Bottom of the lowest band, from local energies, in a square lattice with plane group p4mm

A particle in the infinite continuum has H = −∇² + V, where

V = C₁ − 0.8 C₂ + 0.8 C₃
C₁ = cos x + cos y
C₂ = cos 2x + cos 2y
C₃ = cos 2x cos y + cos x cos 2y

Lengths are in units of a/2π and energies of (2πħ/a)²/2m, for a square of side a. Reciprocal vectors G = (h, j) have integer entries, and |G|² = h² + j². Bound the least energy E₀, which is measured from V's mean.

Bounds are rounded outwards (lower ones down, upper ones up). Percentages come from the printed numbers.

Term by term, V ≥ v = −(1×2 + 0.8×2 + 0.8×2) = −5.2. To improve on E₀ ≥ −5.2, write H = (∇ + ∇S)†·(∇ + ∇S) + ε, with S real and periodic. Here ε = V + ∇²S − |∇S|² is the local energy of exp(−S). The first term is nonnegative and annihilates exp(−S), so min ε ≤ E₀ ≤ max ε (Barta).

Build S from C₁, C₂ and C₃. Each symmetrized wave C below has −∇²C = tC, so its coefficient in ∇Cᵢ·∇Cⱼ is that in CᵢCⱼ times (tᵢ + tⱼ − t)/2.

wave | t | size at most
C₁ | 1 | 2
C₂ | 4 | 2
C₃ | 5 | 2
C₄ = cos x cos y | 2 | 1
C₅ = cos 2x cos 2y | 8 | 1
C₆ = cos 3x + cos 3y | 9 | 2
C₇ = cos 3x cos y + cos x cos 3y | 10 | 2
C₈ = cos 3x cos 2y + cos 2x cos 3y | 13 | 2
C₉ = cos 4x + cos 4y | 16 | 2
C₁₀ = cos 4x cos y + cos x cos 4y | 17 | 2
C₁₁ = cos 3x cos 3y | 18 | 1
C₁₂ = cos 4x cos 2y + cos 2x cos 4y | 20 | 2

C₁² = 1 + 2 C₄ + (1/2) C₂, so |∇C₁|² = 1 − (1/2) C₂
C₁C₂ = (1/2) C₁ + C₃ + (1/2) C₆, so ∇C₁·∇C₂ = C₁ − C₆
C₁C₃ = C₄ + (1/2) C₂ + C₅ + (1/2) C₇, so ∇C₁·∇C₃ = 2 C₄ + (1/2) C₂ − C₅ − C₇
C₂² = 1 + 2 C₅ + (1/2) C₉, so |∇C₂|² = 4 − 2 C₉
C₂C₃ = (1/2) C₁ + (1/2) C₃ + (1/2) C₈ + (1/2) C₁₀, so ∇C₂·∇C₃ = 2 C₁ + C₃ − C₈ − 2 C₁₀
C₃² = 1/2 + (1/2) C₄ + (1/4) C₂ + (1/2) C₇ + (1/4) C₉ + (1/2) C₁₁ + (1/4) C₁₂, so |∇C₃|² = 5/2 + 2 C₄ + (3/4) C₂ − (3/4) C₉ − 2 C₁₁ − (5/4) C₁₂

For S = s₁C₁ + s₂C₂ + s₃C₃, ε has mean −s₁² − 4 s₂² − 2.5 s₃², and its terms include C₁ times 1 − s₁ − 2 s₁s₂ − 4 s₂s₃, C₂ times −0.8 − 4 s₂ + 0.5 s₁² − s₁s₃ − 0.75 s₃² and C₃ times 0.8 − 5 s₃ − 2 s₂s₃.

The coefficients 1, −0.2 and 0.16 would make ∇²S cancel V. Tuned for a term-by-term estimate, S = 1.1 C₁ − 0.05 C₂ gives
ε = −1.22 + 0.01 C₁ + 0.005 C₂ + 0.8 C₃ − 0.11 C₆ + 0.005 C₉.
The waves add up to at most 1.860 in size, so E₀ ≥ −3.08.

Tuned for the true minimum, S = 1.1 C₁ − 0.03 C₂ + 0.09 C₃ gives
ε = −1.23385 − 0.0232 C₁ − 0.180075 C₂ + 0.3554 C₃ − 0.4122 C₄ + 0.198 C₅ − 0.066 C₆ + 0.198 C₇ − 0.0054 C₈ + 0.007875 C₉ − 0.0108 C₁₀ + 0.0162 C₁₁ + 0.010125 C₁₂.
Subdivision proves −1.98 ≤ ε ≤ −0.6 everywhere.

Since min ε is concave in S, it can be maximized numerically, and then proved by subdivision. The listed waves join S in order of their terms' sizes in the last ε above. The shortfall is measured from the upper end of −1.75162 ≤ E₀ ≤ −1.75161, which Ritz's method and a Schur complement give in 506 fully symmetric functions (the ground state is positive, so it has that symmetry).

waves in S | rounded coefficients of C₁, C₂, C₃ | E₀ ≥ | relative shortfall | time
C₁, C₂ and C₃ | 1.1, −0.03, 0.09 | −1.97 | 12% | 30 ms
+ C₄, C₇ | 1.0, −0.07, 0.05 | −1.797 | 2.6% | 89 ms
+ C₅, C₆, C₁₀ | 1.2, −0.04, 0.05 | −1.7591 | 0.43% | 0.1 s
+ C₈, C₉, C₁₁, C₁₂ | 1.3, −0.02, 0.08 | −1.7562 | 0.26% | 0.2 s

Second-order perturbation theory gives −1²×1/1 − 0.8²×1/4 − 0.8²×(1/2)/5 ≈ −1.224, which is provably too high, by about 30% of |E₀|.

Scale V by λ, and compare the first row's bound and relative shortfall with those of the Schur complement on the 5 functions of least t, which lowers λV among the rest to a floor proved afresh for each λ. Barta's bounds use the unrounded coefficients.

λ | E₀ at most | floor of λV | rounded coefficients in S | Barta | Schur
0.25 | −0.093853 | −1.3 | 0.29, −0.035, 0.036 | −0.1648 (76%) | −0.093944 (0.097%)
1 | −1.75161 | −5.2 | 1.1, −0.03, 0.09 | −1.97 (12%) | −1.832 (4.6%)
4 | −13.24 | −20.8 | 3.2, 0.02, 0.13 | −13.39 (1.1%) | −17.2 (30%)
16 | −67.53 | −83.2 | 7.0, 0.15, 0.30 | −67.65 (0.18%) | −89.4 (32%)

Barta's bound is the higher only at λ = 4 and 16.